Moment hierarchy for the mixed-spin (1, 1/2) Heisenberg model on a partly triangle-decorated martini lattice, J = (1, 1, 1)

Spins 1 (A sites) and 1/2 (B and C sites) sit on the infinite martini lattice with an extra site joined to both ends of each bond of one kind. Its 2D cell has seven sites (A1 to A3, B, C1 to C3), and B(0,−1) is B shifted by (0,−1) cells. Each cell's twelve bonds form three symmetry classes:
class 1, J₁ = 1: A1–A2, A1–A3, A2–A3 (original bonds, making triangles)
class 2, J₂ = 1: A1–C1, A1–C2, A2–C1, A2–C3, A3–C2, A3–C3 (making hexagons)
class 3, J₃ = 1: A1–B(0,−1), A2–B, A3–B(−1,0) (original bonds, making three-arm stars)
H = Σ J Sᵢ·Sⱼ counts each bond once, with ħ = 1. Bound the ground-state energy per site, e.

Bounds and proved ranges are rounded outwards (lower ends down, upper ends up). Gaps and percentages come from the printed numbers.

Let c₁, c₂, c₃ be the means of ⟨S·S⟩ over each class. Then e = (3/7)c₁ + (6/7)c₂ + (3/7)c₃. Squares give a first bound. Their four-spin terms cancel by S×S = iS, and an unbonded pair is given its extreme S·S.
Let S be A1's spin, and L₁ the sum over A2, A3, L₂ the sum over C1, C2 and L₃ the spin of B(0,−1). For U = −2.9 S − L₁ − 0.9 L₂ − 0.7 L₃ + iS×(L₁ + L₂ + 0.6 L₃) and V = 2.9 + S·(L₁ + L₂ + 0.6 L₃),
  0 ≤ U†·U + V² = 25.23 + 14.4 S·L₁ + 14.02 S·L₂ + 9.82 S·L₃ + 3L₁² + 5.8 L₁·L₂ + 3.8 L₁·L₃ + 2.81 L₂² + 3.66 L₂·L₃ + 1.21 L₃².
On average S·L₁ = 2c₁, S·L₂ = 2c₂, S·L₃ = c₃, L₁² = 4 + 2c₁, L₁·L₂ ≤ 1 + 2c₂, L₁·L₃ ≤ 1, L₂² ≤ 2, L₂·L₃ ≤ 0.5 and L₃² = 0.75, so 34.8 c₁ + 39.64 c₂ + 9.82 c₃ ≥ −55.1875.
Let S be B's spin, and L₃ the sum over A1(0,1), A2, A3(1,0). For U = −4S − 0.5 L₃ + iS×L₃ and V = 2 + S·L₃,
  0 ≤ U†·U + V² = 16 + 14S·L₃ + L₃².
On average S·L₃ = 3c₃ and L₃² ≤ 12, so 42c₃ ≥ −28.
Let S be C1's spin, and L₂ the sum over A1, A2. For U = −2.2 S − 0.5 L₂ + iS×L₂ and V = 1.1 + S·L₂,
  0 ≤ U†·U + V² = 4.84 + 6.8 S·L₂ + L₂².
On average S·L₂ = 2c₂ and L₂² = 4 + 2c₁, so 2c₁ + 13.6 c₂ ≥ −8.84.
Multiplying by 0.01044, 0.007763 and 0.03259 and adding gives e ≥ −1.08162 + R, with the remainder R = 0.00008 c₁ + 0.00008 c₂ + 0.000005 c₃ (rounded away from zero). Since c₁ ≥ −2, c₂ ≥ −1 and c₃ ≥ −1, R ≥ −0.00025. So e ≥ −1.0819.

Any state bounds e from above. These repeat a unit along the given cell vectors, perhaps with commuting or disjoint gates on top, so that interval arithmetic can evaluate them on the infinite lattice.
optimized unit | repeated by | e ≤
21 unentangled spins | (1,1) (1,−2) | −0.6428
21 spins with 36 commuting gates exp(−iθSᶻSᶻ), one a bond, in local axes | (1,1) (1,−2) | −0.8096
three 7-site clusters | (1,1) (1,−2) | −0.8379
three 7-site clusters joined by three 3-site gates | (1,1) (1,−2) | −0.8751

The matrix ⟨P†Q⟩ over any list of operators is positive semidefinite in every state. A ground state averaged over symmetries keeps its energy, so entries can be equated under translations and 6 point operations, and many vanish or coincide by spin symmetries and time reversal. Optimizing over the remaining entries, or moments, is a semidefinite program, whose dual certificate is verified in interval arithmetic. Lists are centred on A1, B and C1, with 1 included, and reach is the sum of an operator's sites' distances from the centre, in bonds. For example, with A1, A2, C1 as sites 0 to 2, the matrix's real part, summed over components, includes
P \ Q | S₀ | S₁ | S₂ | iS₀×S₁ | iS₀×S₂
S₀ | 2 | c₁ | c₂ | −c₁ | −c₂
S₁ | c₁ | 2 | c₂ | c₁ | 0
S₂ | c₂ | c₂ | 3/4 | 0 | c₂
iS₀×S₁ | −c₁ | c₁ | 0 | 4 − c₁ − ⟨(S₀·S₁)²⟩ | 2c₂ − Re⟨(S₀·S₁)(S₀·S₂)⟩
iS₀×S₂ | −c₂ | 0 | c₂ | 2c₂ − Re⟨(S₀·S₁)(S₀·S₂)⟩ | 1 − (1/2)c₂

rung | operators added (how many at each centre) | moments | e ≥ | relative gap to −0.8751 | uncertified c₁, c₂, c₃ | seconds
1 | Sᵢ to reach 1 (6+4+3) | 8 | −1.4784 | 69% | −1.00, −0.61, −1.22 | <0.1
2 | Sᵢ to reach 4 (45+37+31) | 99 | −1.4784 | 69% | −1.00, −0.61, −1.22 | <0.1
3 | Sᵢ·Sⱼ on bonds to reach 5 (26+36+16) | 204 | −1.1981 | 37% | −1.00, −0.50, −0.80 | <0.1
4 | Sᵢ×Sⱼ on bonds to reach 6 (32+36+16) | 411 | −0.9747 | 11% | −0.68, −0.49, −0.62 | 0.2
5 | rank-2 SᵢSⱼ on bonds to reach 5 (26+36+16) | 411 | −0.9747 | 11% | −0.68, −0.49, −0.62 | 0.3
6 | products of spins two steps apart to reach 3 (54+45+27) | 955 | −0.9516 | 8.7% | −0.67, −0.47, −0.61 | 1
7 | three-spin products to reach 2 (40+12+4) | 1385 | −0.9330 | 6.6% | −0.70, −0.43, −0.61 | 2
8 | Sᵢ·Sⱼ on bonds to reach 8 (70+51+46); Sᵢ×Sⱼ on bonds to reach 8 (70+51+46); rank-2 SᵢSⱼ on bonds to reach 8 (70+51+46); products of spins two steps apart to reach 5 (99+153+66); three-spin products to reach 5 (112+132+80) | 4469 | −0.9233 | 5.5% | −0.71, −0.43, −0.59 | 43
Rank 2 is the symmetric traceless part of the tensor product, and pairs two steps apart get all three products. Three-spin products live on connected triples, as Sᵢ(Sⱼ·Sₖ) and Sᵢ·(Sⱼ×Sₖ). The levels of a three-arm star require 3c₃ ≥ −2, but rungs 1, 2 and 3 have −3.66, −3.66 and −2.40. Rung 4 has −1.86.

Starting from rung 7's −0.9330, each group of operators is either dropped or extended by one shell, and the extensions' gains were used to choose rung 8:
operators | e ≥ if dropped | next reach (how many) | moments | e ≥ if extended
Sᵢ | −0.9548 | 5 (60+73+50) | 1684 | −0.9325
Sᵢ·Sⱼ on bonds | −0.9366 | 6 (32+36+16) | 1428 | −0.9330
Sᵢ×Sⱼ on bonds | −0.9562 | 7 (56+48+34) | 1751 | −0.9307
rank-2 SᵢSⱼ on bonds | −0.9330 | 6 (32+36+16) | 1428 | −0.9330
products of spins two steps apart | −0.9413 | 4 (99+99+60) | 1953 | −0.9307
three-spin products | −0.9516 | 3 (72+60+28) | 1685 | −0.9282
Dropping Sᵢ×Sⱼ on bonds costs most, 0.0232 or 40% of that rung's gap. Of the extensions that were run, that of three-spin products gains most, 0.0048 or 8.3% of that rung's gap. Adding Sᵢ·Sⱼ on bonds gained 0.2803 at first, but only 0.0036 of that is lost by dropping them now.

Rung 8 raises the −1.0819 worked out above to −0.9233, with a separate certificate that isn't printed. So −0.9233 ≤ e ≤ −0.8751, which is 0.2323 to 0.2805 below the unentangled state's −0.6428. Diagonalizing 14 sites with periods (1,0) (1,−2) gives an uncertified −0.8685, which the upper bound rules out for the infinite lattice. Minimizing and maximizing a mean under rung 7 and e ≤ −0.8751 bounds it too.
symmetry-averaged mean | rung 8, uncertified | best trial state | proved range
c₁ | −0.706 | −0.681 | −0.853 to −0.315
c₂ | −0.427 | −0.410 | −0.557 to −0.299
c₃ | −0.594 | −0.542 | −0.663 to −0.391
S·S on A1–C3 (2 steps) | 0.448 | not run | ≥ 0.007
S·S on A1–A2(0,−1) (2 steps) | 0.613 | not run | −0.126 to 0.978
S·S on A1–C3(0,−1) (3 steps) | −0.183 | not run | −0.632 to 0.422
S·S on A1–A2(−1,0) (3 steps) | −0.277 | not run | not run
S·S on A1–A1(1,0) (4 steps) | −0.216 | not run | not run

At other values of J₂, rung 7 and a state with commuting gates, its repeating unit and angles chosen afresh for each row, give these bounds, beside the rung's uncertified means:
J₂ | e ≥ | e ≤ | relative gap | c₁ | c₂ | c₃ | S·S on A1–C3
0.25 | −0.6826 | −0.6077 | 12% | −0.83 | −0.29 | −0.62 | 0.43
0.5 | −0.7566 | −0.6719 | 13% | −0.77 | −0.38 | −0.62 | 0.47
0.75 | −0.8423 | −0.7429 | 13% | −0.73 | −0.41 | −0.61 | 0.46
1.25 | −1.0279 | −0.8973 | 15% | −0.66 | −0.45 | −0.60 | 0.39
1.5 | −1.1285 | −0.9784 | 15% | −0.57 | −0.49 | −0.60 | 0.30
2 | −1.3523 | −1.1392 | 19% | −0.36 | −0.55 | −0.60 | 0.13